An atom without the Pauli principle: 15 bosons around a charge 30

In atomic units and in the continuum, 15 bosons of unit mass around a fixed charge 30 have H = Σ (pᵢ²/2 − 30/rᵢ) + Σ 1/rᵢⱼ, with 105 pairs. Bound the lowest energy E.

Final and intermediate bounds are rounded outwards (lower ones down, upper ones up), with their coefficients rounded in the safe direction. Gaps and percentages come from the printed numbers.

1. No repulsion. All 15 can be in 1s, so E ≥ −15·30²/2 = −6750.

2. Pair projections. Let Pᵢ project particle i on e^(−30r), outside which its energy is at least −225/2. Two particles in e^(−30r) have ⟨r₁₂⟩ = 7/96, so by Cauchy–Schwarz 1/rᵢⱼ ≥ (96/7)PᵢPⱼ. With n = Σ Pᵢ,
H ≥ −3375/2 − 675n/2 + (48/7)n(n − 1).
Raising n lowers this while n < 1575/64, so the worst n is 15: E ≥ −3375/2 − 10125/2 + 1440 = −5310.

3. Hulthén screening. With v = δ/(e^(δr) − 1), 15 bosons in the potential −30v have at least S = −(15/2)(30 − δ/2)² = −6750 + 225δ − 15δ²/8. A cloud with potential Q(1/r − v) turns p²/2 − 30/r into Q/30 of the screened operator plus 1 − Q/30 of the bare one, and each is filled separately. The kernel w = 1/r − v has a positive Fourier transform (Mathieu's inequality), and w(0) = δ/2. So the w-energy of 15 unit charges and a central −Q, self-energies included, isn't negative: Σ 1/rᵢⱼ ≥ QΣ w(rᵢ) − (15 + Q²)δ/4. Here and below, the rows show the best Q from a scan of integers, and a few others.
Q = 7: E ≥ (7/30)S − (23/30)·6750 − (15/4 + 49/4)δ ≥ −6750 + 36.5δ − 0.4375δ², at least −5989 for δ = 42.
Q = 10: E ≥ (1/3)S − (2/3)·6750 − (15/4 + 100/4)δ ≥ −6750 + 46.25δ − 0.625δ², at least −5895 for δ = 37.
Q = 15: E ≥ (1/2)S − (1/2)·6750 − (15/4 + 225/4)δ ≥ −6750 + 52.5δ − 0.9375δ², at least −6015 for δ = 28.

4. Onsager's inequality with a fitted potential. The kernel (1 − e^(−μr))/r < 1/r is positive definite, and completing its square about a potential u(r)/r with u(0) = 0 gives Σ 1/rᵢⱼ ≥ Σ u(rᵢ)/rᵢ − ½∫(u′² + u″²/μ²)dr − 15μ/2. Choose a positive orbital φ with the cusp 30, and read off the Φ = u/r that makes it the ground state of p²/2 − 30/r + Φ. The rows are at and near φ's optimized power.
For φ = y^0.3·e^(−24.6r) with y = 1/(1 + 18r), the level is −302.58 and Φ = 230.04y + 63.18y². Then u′ = 166.86y² + 126.36y³, u″ = −18(333.72y³ + 379.08y⁴) and dr = −dy/(18y²), so
∫u′² = (166.86²/3 + 166.86·63.18 + 0.8·63.18²)/18 ≤ 1279, ∫u″² = 18·(0.8·166.86² + 4·166.86·63.18 + 36·63.18²/7) ≤ 1530000,
and μ = 60 gives E ≥ −15·302.58 − 1279/2 − 1530000/(2·60²) − 450 ≥ −5841.
For φ = y^0.7·e^(−22.3r) with y = 1/(1 + 11r), the level is −248.645 and Φ = 256.41y + 71.995y². Then u′ = 184.415y² + 143.99y³, u″ = −11(368.83y³ + 431.97y⁴) and dr = −dy/(11y²), so
∫u′² = (184.415²/3 + 184.415·71.995 + 0.8·71.995²)/11 ≤ 2615, ∫u″² = 11·(0.8·184.415² + 4·184.415·71.995 + 36·71.995²/7) ≤ 1177000,
and μ = 50 gives E ≥ −15·248.645 − 2615/2 − 1177000/(2·50²) − 375 ≥ −5648.
For φ = y·e^(−22r) with y = 1/(1 + 8r), the level is −242 and Φ = 240y + 64y². Then u′ = 176y² + 128y³, u″ = −8(352y³ + 384y⁴) and dr = −dy/(8y²), so
∫u′² = (176²/3 + 176·64 + 0.8·64²)/8 ≤ 3109, ∫u″² = 8·(0.8·176² + 4·176·64 + 36·64²/7) ≤ 727300,
and μ = 50 gives E ≥ −15·242 − 3109/2 − 727300/(2·50²) − 375 ≥ −5705.

5. A trial state. All 15 in e^(−ζr), where ⟨1/r₁₂⟩ = 5ζ/8, have ⟨H⟩ = 15ζ²/2 − 450ζ + 525ζ/8. At ζ = 205/8, E ≤ −15·(205/8)²/2 ≤ −4924.

Result: −5310 ≤ E ≤ −4924. Relative to the trial energy's rise above step 1, 1826, the gaps are 21.1% (pair projections), 53.2% (Onsager, Hulthén cloud) and 39.6% (Onsager, fitted orbital). The best product state has −4945 (uncertified), 365 above the lower bound and 21 below the upper. For the power 0.7, the terms in μ come to about 610, or 84.3% of that bound's gap of 724.

Second case. 15 bosons of unit mass around a fixed charge 45 have H = Σ (pᵢ²/2 − 45/rᵢ) + Σ 1/rᵢⱼ, with 105 pairs.

1. No repulsion. All 15 can be in 1s, so E ≥ −15·45²/2 = −30375/2 ≥ −15188.

2. Pair projections. Let Pᵢ project particle i on e^(−45r), outside which its energy is at least −2025/8. Two particles in e^(−45r) have ⟨r₁₂⟩ = 7/144, so by Cauchy–Schwarz 1/rᵢⱼ ≥ (144/7)PᵢPⱼ. With n = Σ Pᵢ,
H ≥ −30375/8 − 6075n/8 + (72/7)n(n − 1).
Raising n lowers this while n < 4725/128, so the worst n is 15: E ≥ −30375/8 − 91125/8 + 2160 = −26055/2 ≥ −13028.

3. Hulthén screening. With v = δ/(e^(δr) − 1), 15 bosons in the potential −45v have at least S = −(15/2)(45 − δ/2)² = −30375/2 + 675δ/2 − 15δ²/8.
Q = 7: E ≥ (7/45)S − (38/45)·15188 − (15/4 + 49/4)δ ≥ −15188 + 36.5δ − 0.2917δ², at least −14047 for δ = 63.
Q = 10: E ≥ (2/9)S − (7/9)·15188 − (15/4 + 100/4)δ ≥ −15188 + 46.25δ − 0.4167δ², at least −13905 for δ = 55.
Q = 15: E ≥ (1/3)S − (2/3)·15188 − (15/4 + 225/4)δ ≥ −15188 + 52.5δ − 0.625δ², at least −14086 for δ = 42.

4. Onsager's inequality with a fitted potential. The kernel (1 − e^(−μr))/r < 1/r is positive definite, and completing its square about a potential u(r)/r with u(0) = 0 gives Σ 1/rᵢⱼ ≥ Σ u(rᵢ)/rᵢ − ½∫(u′² + u″²/μ²)dr − 15μ/2.
For φ = y^0.2·e^(−39.6r) with y = 1/(1 + 27r), the level is −784.08 and Φ = 359.64y + 87.48y². Then u′ = 272.16y² + 174.96y³, u″ = −27(544.32y³ + 524.88y⁴) and dr = −dy/(27y²), so
∫u′² = (272.16²/3 + 272.16·87.48 + 0.8·87.48²)/27 ≤ 2024, ∫u″² = 27·(0.8·272.16² + 4·272.16·87.48 + 36·87.48²/7) ≤ 5234000,
and μ = 90 gives E ≥ −15·784.08 − 2024/2 − 5234000/(2·90²) − 675 ≥ −13772.
For φ = y^0.4·e^(−37.8r) with y = 1/(1 + 18r), the level is −714.42 and Φ = 401.76y + 90.72y². Then u′ = 311.04y² + 181.44y³, u″ = −18(622.08y³ + 544.32y⁴) and dr = −dy/(18y²), so
∫u′² = (311.04²/3 + 311.04·90.72 + 0.8·90.72²)/18 ≤ 3726, ∫u″² = 18·(0.8·311.04² + 4·311.04·90.72 + 36·90.72²/7) ≤ 4187000,
and μ = 80 gives E ≥ −15·714.42 − 3726/2 − 4187000/(2·80²) − 600 ≥ −13507.
For φ = y^0.8·e^(−37r) with y = 1/(1 + 10r), the level is −684.5 and Φ = 376y + 72y². Then u′ = 304y² + 144y³, u″ = −10(608y³ + 432y⁴) and dr = −dy/(10y²), so
∫u′² = (304²/3 + 304·72 + 0.8·72²)/10 ≤ 5685, ∫u″² = 10·(0.8·304² + 4·304·72 + 36·72²/7) ≤ 1882000,
and μ = 60 gives E ≥ −15·684.5 − 5685/2 − 1882000/(2·60²) − 450 ≥ −13822.

5. A trial state. All 15 in e^(−ζr), where ⟨1/r₁₂⟩ = 5ζ/8, have ⟨H⟩ = 15ζ²/2 − 675ζ + 525ζ/8. At ζ = 325/8, E ≤ −15·(325/8)²/2 ≤ −12377.

Result: −13028 ≤ E ≤ −12377. Relative to the trial energy's rise above step 1, 2811, the gaps are 23.2% (pair projections), 54.4% (Onsager, Hulthén cloud) and 40.2% (Onsager, fitted orbital). The best product state has −12398 (uncertified). For the power 0.4, the terms in μ come to about 927, or 82.0% of that bound's gap of 1130.

Third case. 15 bosons of unit mass around a fixed charge 90 have H = Σ (pᵢ²/2 − 90/rᵢ) + Σ 1/rᵢⱼ, with 105 pairs.

1. No repulsion. All 15 can be in 1s, so E ≥ −15·90²/2 = −60750.

2. Pair projections. Let Pᵢ project particle i on e^(−90r), outside which its energy is at least −2025/2. Two particles in e^(−90r) have ⟨r₁₂⟩ = 7/288, so by Cauchy–Schwarz 1/rᵢⱼ ≥ (288/7)PᵢPⱼ. With n = Σ Pᵢ,
H ≥ −30375/2 − 6075n/2 + (144/7)n(n − 1).
Raising n lowers this while n < 4725/64, so the worst n is 15: E ≥ −30375/2 − 91125/2 + 4320 = −56430.

3. Hulthén screening. With v = δ/(e^(δr) − 1), 15 bosons in the potential −90v have at least S = −(15/2)(90 − δ/2)² = −60750 + 675δ − 15δ²/8.
Q = 7: E ≥ (7/90)S − (83/90)·60750 − (15/4 + 49/4)δ ≥ −60750 + 36.5δ − 0.1459δ², at least −58471 for δ = 130.
Q = 10: E ≥ (1/9)S − (8/9)·60750 − (15/4 + 100/4)δ ≥ −60750 + 46.25δ − 0.2084δ², at least −58185 for δ = 110.
Q = 15: E ≥ (1/6)S − (5/6)·60750 − (15/4 + 225/4)δ ≥ −60750 + 52.5δ − 0.3125δ², at least −58545 for δ = 84.

4. Onsager's inequality with a fitted potential. The kernel (1 − e^(−μr))/r < 1/r is positive definite, and completing its square about a potential u(r)/r with u(0) = 0 gives Σ 1/rᵢⱼ ≥ Σ u(rᵢ)/rᵢ − ½∫(u′² + u″²/μ²)dr − 15μ/2.
For φ = y^0.1·e^(−84.4r) with y = 1/(1 + 56r), the level is −3561.68 and Φ = 786.24y + 172.48y². Then u′ = 613.76y² + 344.96y³, u″ = −56(1227.52y³ + 1034.88y⁴) and dr = −dy/(56y²), so
∫u′² = (613.76²/3 + 613.76·172.48 + 0.8·172.48²)/56 ≤ 4558, ∫u″² = 56·(0.8·613.76² + 4·613.76·172.48 + 36·172.48²/7) ≤ 49160000,
and μ = 200 gives E ≥ −15·3561.68 − 4558/2 − 49160000/(2·200²) − 1500 ≥ −57819.
For φ = y^0.2·e^(−82.8r) with y = 1/(1 + 36r), the level is −3427.92 and Φ = 855.36y + 155.52y². Then u′ = 699.84y² + 311.04y³, u″ = −36(1399.68y³ + 933.12y⁴) and dr = −dy/(36y²), so
∫u′² = (699.84²/3 + 699.84·155.52 + 0.8·155.52²)/36 ≤ 8096, ∫u″² = 36·(0.8·699.84² + 4·699.84·155.52 + 36·155.52²/7) ≤ 34260000,
and μ = 170 gives E ≥ −15·3427.92 − 8096/2 − 34260000/(2·170²) − 1275 ≥ −57335.
For φ = y^0.4·e^(−82.4r) with y = 1/(1 + 19r), the level is −3394.88 and Φ = 770.64y + 101.08y². Then u′ = 669.56y² + 202.16y³, u″ = −19(1339.12y³ + 606.48y⁴) and dr = −dy/(19y²), so
∫u′² = (669.56²/3 + 669.56·101.08 + 0.8·101.08²)/19 ≤ 11860, ∫u″² = 19·(0.8·669.56² + 4·669.56·101.08 + 36·101.08²/7) ≤ 12960000,
and μ = 120 gives E ≥ −15·3394.88 − 11860/2 − 12960000/(2·120²) − 900 ≥ −58204.

5. A trial state. All 15 in e^(−ζr), where ⟨1/r₁₂⟩ = 5ζ/8, have ⟨H⟩ = 15ζ²/2 − 1350ζ + 525ζ/8. At ζ = 685/8, E ≤ −15·(685/8)²/2 ≤ −54987.

Result: −56430 ≤ E ≤ −54987. Relative to the trial energy's rise above step 1, 5763, the gaps are 25.0% (pair projections), 55.5% (Onsager, Hulthén cloud) and 40.7% (Onsager, fitted orbital). The best product state has −55008 (uncertified). For the power 0.2, the terms in μ come to about 1868, or 79.6% of that bound's gap of 2348.